A one-dimensional mixture of two Bose gases and one Fermi gas with contact repulsion

Spinless particles fill an infinite line, with ħ = 1, total density 1 and pair potentials λc δ(x − x′). We bound the ground-state energy per particle, E, at λ = 0.05, 0.2, 1 and 5.

Species | Density | Mass | c with A | c with B | c with C
A (boson) | 0.1 | 1 | 3 | 2 | 2
B (boson) | 0.4 | 1 | 2 | 4 | 3
C (fermion) | 0.5 | 1 | 2 | 3 | –

Bounds on E and e(γ) are rounded outwards (lower ones down, upper ones up). Gaps come from the printed numbers.

A Lieb–Liniger gas of density n, inverse mass μ and coupling g has the energy density μn³e(γ)/2, with γ = g/(μn). Here e rises from γ at weak coupling to π²/3, and is enclosed from its integral equation, at the unrounded γ. The lowest state of any symmetry is bosonic, so this is a lower bound for any set of species that share μ and g. Split H into such pieces, where the μ's of those that hold a species add to at most its 1/mass, and the g's of those that hold a pair to at most its λc. The pieces' energies add to a lower bound. Like fermions never meet, so their coupling counts as ∞.

λ | Piece | n | μ | g | γ | e(γ) ≥ | Energy
0.05 | ABC | 1 | 0.043 | 0.1 | 2.33 | 1.158 | 0.02490
0.05 | BC | 0.9 | 0.018 | 0.05 | 3.09 | 1.374 | 0.00901
0.05 | A | 0.1 | 0.957 | 0.05 | 0.522 | 0.3796 | 0.00018
0.05 | B | 0.4 | 0.939 | 0.05 | 0.133 | 0.1136 | 0.00341
0.05 | C | 0.5 | 0.939 | ∞ | ∞ | 3.289 | 0.19302
So E ≥ 0.2305.
0.2 | ABC | 1 | 0.17 | 0.4 | 2.35 | 1.166 | 0.0991
0.2 | BC | 0.9 | 0.073 | 0.2 | 3.04 | 1.363 | 0.0363
0.2 | A | 0.1 | 0.83 | 0.2 | 2.41 | 1.184 | 0.0005
0.2 | B | 0.4 | 0.757 | 0.2 | 0.661 | 0.4605 | 0.0112
0.2 | C | 0.5 | 0.757 | ∞ | ∞ | 3.289 | 0.1556
So E ≥ 0.302.
1 | ABC | 1 | 0.65 | 2 | 3.08 | 1.372 | 0.446
1 | BC | 0.9 | 0.27 | 1 | 4.12 | 1.607 | 0.158
1 | A | 0.1 | 0.35 | 1 | 28.6 | 2.875 | 0.001
1 | B | 0.4 | 0.08 | 1 | 31.3 | 2.907 | 0.007
1 | C | 0.5 | 0.08 | ∞ | ∞ | 3.289 | 0.016
So E ≥ 0.62.
5 | ABC | 1 | 0.8 | 10 | 12.5 | 2.461 | 0.9844
5 | BC | 0.9 | 0.2 | 5 | 27.8 | 2.865 | 0.2089
5 | A | 0.1 | 0.2 | 5 | 250 | 3.237 | 0.0003
So E ≥ 1.193. Unused coupling: BB 5.

From above, a group of species shares one Lieb–Liniger wavefunction, with μ averaged over its particles and g over its pairs. Groups that overlap are independent, and add the mean field λc n n′ for each two of their species. Separate domains divide the line; n is then the density inside one, and its energy is weighted by its share.

λ | Group | Domain (share) | n | μ | g | γ | e(γ) ≤ | Energy
0.05 | AB | 1 (1) | 0.5 | 1 | 0.166 | 0.332 | 0.2580 | 0.01613
0.05 | C | 1 (1) | 0.5 | 1 | ∞ | ∞ | 3.290 | 0.20563
Mean field adds 0.03500, so E ≤ 0.2568.
0.2 | AB | 1 (1) | 0.5 | 1 | 0.664 | 1.33 | 0.7901 | 0.0494
0.2 | C | 1 (1) | 0.5 | 1 | ∞ | ∞ | 3.290 | 0.2056
Mean field adds 0.1400, so E ≤ 0.395.
1 | A | 1 (0.66) | 5/33 | 1 | 3 | 19.8 | 2.720 | 0.003
1 | C | 1 (0.66) | 25/33 | 1 | ∞ | ∞ | 3.290 | 0.472
1 | B | 2 (0.34) | 20/17 | 1 | 4 | 3.40 | 1.453 | 0.402
Mean field adds 0.152, so E ≤ 1.03.
5 | AB | 1 (0.47) | 50/47 | 1 | 16.6 | 15.6 | 2.595 | 0.7342
5 | C | 2 (0.53) | 50/53 | 1 | ∞ | ∞ | 3.290 | 0.7320
So E ≤ 1.467.

Method | λ = 0.05 | λ = 0.2 | λ = 1 | λ = 5
E ≥, pieces of one species (0.09 s per λ) | 0.2177 | 0.240 | 0.28 | 0.304
E ≥, pieces of up to two species (0.05 s) | 0.2277 | 0.290 | 0.55 | 0.960
E ≥, pieces of up to three species (0.07 s) | 0.2305 | 0.302 | 0.62 | 1.193
E ≤, all independent | 0.2568 | 0.397 | 1.07 | 4.205
E ≤, one group | 1.6450 | 1.645 | 1.65 | 1.645
E ≤, all apart | 0.4233 | 0.651 | 1.11 | 1.486
E ≤, best grouping | 0.2568 | 0.395 | 1.03 | 1.467
best gap/upper bound | 10% | 24% | 40% | 19%